Proving the ground-state spin of a seven-site piece of the triangular lattice as a site energy varies

The sites, with one orbital each, lie on a triangular grid:

   1       2   3
 4   5   6
           7

The seven nearest-neighbour bonds are 2–3, 4–5–6–7, 1–4, 1–5 and 2–6. The Hamiltonian is H = −t Σ hᵢⱼ + U Σ nᵢ↑nᵢ↓ + V Σ (nᵢ − 1)(nⱼ − 1), where hᵢⱼ = Σσ (c†ᵢσ cⱼσ + h.c.) hops along a bond. Here t = 1, U = 12 and V = 1.5 on the bonds, so energies are in units of t.

Let H(λ) be this Hamiltonian with the energy of site 6 lowered by λ. E(S) is the finite model's lowest energy with nine electrons and total spin S. Which spin is lowest at each point of 0 ≤ λ ≤ 3?

Lower bounds are rounded down, intervals where the spin is proved are rounded inwards, and those that contain a crossing outwards. Percentages come from the printed intervals.

Values on a grid prove nothing in between, but each E is a minimum of functions linear in λ, and so is concave. It therefore lies above the chord through any two lower bounds, between their points, and below the straight line ⟨H(λ)⟩ of any one trial state, whose slope is that state's occupation of the shifted sites, with a minus sign. The lower bounds below come from verified Cholesky factorizations (the numbers of multiplets are 490 for S = 1/2 and 224 for S = 3/2; 1.1 s in all), and the lines from the lowest state at each point, rounded upwards.

λ | E(1/2) ≥ | line above E(1/2) | E(3/2) ≥ | line above E(3/2) | other spins ≥
0 | 19.8035 | 19.8036 − 1.2475λ | 19.7740 | 19.7741 − 1.2376λ | 20.3825
0.5 | 19.1557 | 19.8294 − 1.3471λ | 19.1339 | 19.7971 − 1.3261λ | 19.7056
1 | 18.4540 | 19.9143 − 1.4601λ | 18.4448 | 19.8774 − 1.4324λ | 18.9746
1.2 | 18.1575 | 19.9634 − 1.5048λ | 18.1538 | 19.927 − 1.4776λ | 18.6670
1.35 | 17.9294 | 20.0044 − 1.537λ | 17.9296 | 19.9701 − 1.5114λ | 18.4308
1.5 | 17.6965 | 20.0483 − 1.5678λ | 17.7004 | 20.0174 − 1.5446λ | 18.1903
1.7 | 17.3790 | 20.11 − 1.6064λ | 17.3872 | 20.0855 − 1.5871λ | 17.8632
2 | 16.8891 | 20.2063 − 1.6585λ | 16.9021 | 20.1937 − 1.6457λ | 17.3600
2.5 | 16.0411 | 20.3672 − 1.7304λ | 16.0582 | 20.374 − 1.7263λ | 16.4932
3 | 15.1615 | 20.5184 − 1.7856λ | 15.1792 | 20.5386 − 1.7864λ | 15.5986

The lines above E(1/2) from λ = 2.5 and 3 meet at λ ≈ 2.73913, at a height of 15.6274. The nearest rival chord, under E(3/2), is at 15.6378 there and clears both ends too, so S = 1/2 on that whole interval. Between λ = 1 and 1.2, the chord under E(1/2) minus the line 19.8774 − 1.4324λ above E(3/2) goes from 0.0090 to −0.00102, which gives S = 3/2 from 1 up to 1.179. Between λ = 1.5 and 1.35, the chord under E(3/2) minus the line 20.0483 − 1.5678λ above E(1/2) goes from 0.0038 to −0.00217, which gives S = 1/2 from 1.5 down to 1.405. The points were chosen one at a time, each near the middle of a long stretch that was still open. Using every interval's chords and the lines from its two ends, they decide this much:

point added | proved | share of the range left open
0 and 3 | S = 3/2 on (0, 0.09); S = 1/2 on (2.94, 3) | 95%
2 | S = 3/2 on (0, 0.13); S = 1/2 on (1.95, 2.19) and (2.72, 3) | 78%
1 | S = 3/2 on (0, 0.26) and (0.9, 1.06); S = 1/2 on (1.89, 2.19) and (2.72, 3) | 67%
1.5 | S = 3/2 on (0, 0.26) and (0.9, 1.1); S = 1/2 on (1.46, 1.63), (1.8, 2.19) and (2.72, 3) | 57%
0.5 | S = 3/2 on (0, 1.1); S = 1/2 on (1.46, 1.63), (1.8, 2.19) and (2.72, 3) | 35%
2.5 | S = 3/2 on (0, 1.1); S = 1/2 on (1.46, 1.63) and (1.8, 3) | 18%
1.2 | S = 3/2 on (0, 1.26); S = 1/2 on (1.44, 1.63) and (1.8, 3) | 12%
1.35 | S = 3/2 on (0, 1.31); S = 1/2 on (1.35, 1.63) and (1.8, 3) | 7.0%
1.7 | S = 3/2 on (0, 1.316); S = 1/2 on (1.347, 3) | 1.0%

The quartet and the doublet cross somewhere in 1.316 ≤ λ ≤ 1.347. At λ = 1.35 their lines' slopes are −1.5114 and −1.537, so raising λ favours the doublet.